Two-photon Rabi model with a Stark term: second level of a sector

A doublet (σz = ±1, σ₊ = σ₋† = |↑⟩⟨↓|) couples to an untruncated oscillator a. In units of a's quantum,
H = a†a + 0.1σz + 0.25σz a†a + 0.2(a² + a†²)(σ₊ + σ₋).
Enclose the second-lowest eigenvalue E among the states that H connects to |0,↓⟩ (no quanta).

Bounds are rounded outwards (lower ones down, upper ones up). Gaps come from the printed numbers.

a²σ₊ annihilates |0,↓⟩, and a†²σ₊ and a†²σ₋ alternately generate |0,↓⟩, |2,↑⟩, |4,↓⟩, |6,↑⟩, |8,↓⟩, …. In this chain d(n) = ⟨n|H|n⟩ and β(n) = ⟨n−1|H|n⟩², counting sites from 0.
|4j,↓⟩: d(2j) = 4j − 0.1 − 0.25(4j) = 3j − 0.1, β(2j) = 0.04(4j)(4j−1).
|4j+2,↑⟩: d(2j+1) = (4j+2) + 0.1 + 0.25(4j+2) = 5j + 2.6, β(2j+1) = 0.04(4j+2)(4j+1).
Thus d = −0.1, 2.6, 2.9, 7.6, 5.9, 12.6, 8.9, 17.6, … and β = 0, 0.08, 0.48, 1.2, 2.24, 3.6, 5.28, 7.28, ….

For any weight q > 0, a link can lower the energy by at most qψ(n)² + (β/q)ψ(n−1)², by a completed square. So H ≥ diag R, with R(n) = d(n) − q(n) − β(n+1)/q(n+1) and q(0) = 0. For the tail, q(2j) = 0.4(4j) and q(2j+1) = 0.8(4j+2) give
R(2j) = 3j − 0.1 − 0.4(4j) − 0.05(4j+1) = 1.2j − 0.15,
R(2j+1) = 5j + 2.6 − 0.8(4j+2) − 0.1(4j+3) = 1.4j + 0.7.
Beyond site 5, R(n) ≥ R(6) = 3.45 ≥ x = 1.956, so there the pivots of H − x, eliminated inwards by p(n) = d(n) − x − β(n+1)/p(n+1), are at least q(n). From q(6) = 4.8, rounding down:
p(5): 10.644 − 5.28/4.8 → 9.544
p(4): 3.944 − 3.6/9.544 → 3.566
p(3): 5.644 − 2.24/3.566 → 5.015
p(2): 0.944 − 1.2/5.015 → 0.704
p(1): 0.644 − 0.48/0.704 → −0.038
p(0): −2.056 + 0.08/0.038 → 0.049
With one negative pivot, Sylvester's law of inertia allows at most one level below x, so E ≥ 1.956.

Cutting the chain after site 5 can only raise each level (Ritz). At x = 1.958, rounding up:
p(5): 10.642 → 10.642
p(4): 3.942 − 3.6/10.642 → 3.604
p(3): 5.642 − 2.24/3.604 → 5.021
p(2): 0.942 − 1.2/5.021 → 0.704
p(1): 0.642 − 0.48/0.704 → −0.039
p(0): −2.058 + 0.08/0.039 → −0.006
Two are negative, so E < 1.958.

Likewise, with more digits and enough sites to converge, for levels 1 to 3:
level | uncoupled | lower | upper
1 | −0.1 | −0.1313 | −0.1312
2 | 2.6 | 1.9569 | 1.9570
3 | 2.9 | 3.2743 | 3.2744
Levels 2 and 3 stay at least 1.31 apart.

Levels 1 to 3 have the mean spacing D ≈ 1.70. Each row is a separate certificate, whose pivots keep more digits than the worked ones.
last site kept | lower (pivots) | upper (chain cut there) | gap/D | time
1 | 1.05 (tail) | 2.63 | 0.93 | 3 ms
2 | 1.95 | 2.07 | 0.071 | 4 ms
3 | 1.955 | 1.970 | 0.0088 | 3 ms
5 | 1.95689 | 1.95706 | 1.0e-4 | 4 ms
6 | 1.956937 | 1.956950 | 7.6e-6 | 4 ms
8 | 1.956940476 | 1.956940534 | 3.4e-8 | 4 ms
(tail): set by the least R further out.

The uncertified eigenvector's largest weights are 49.0% on |2,↑⟩, 47.4% on |4,↓⟩ and 2.3% on |6,↑⟩, with ⟨a†a⟩ ≈ 3.05 and ⟨σz⟩ ≈ 0.025.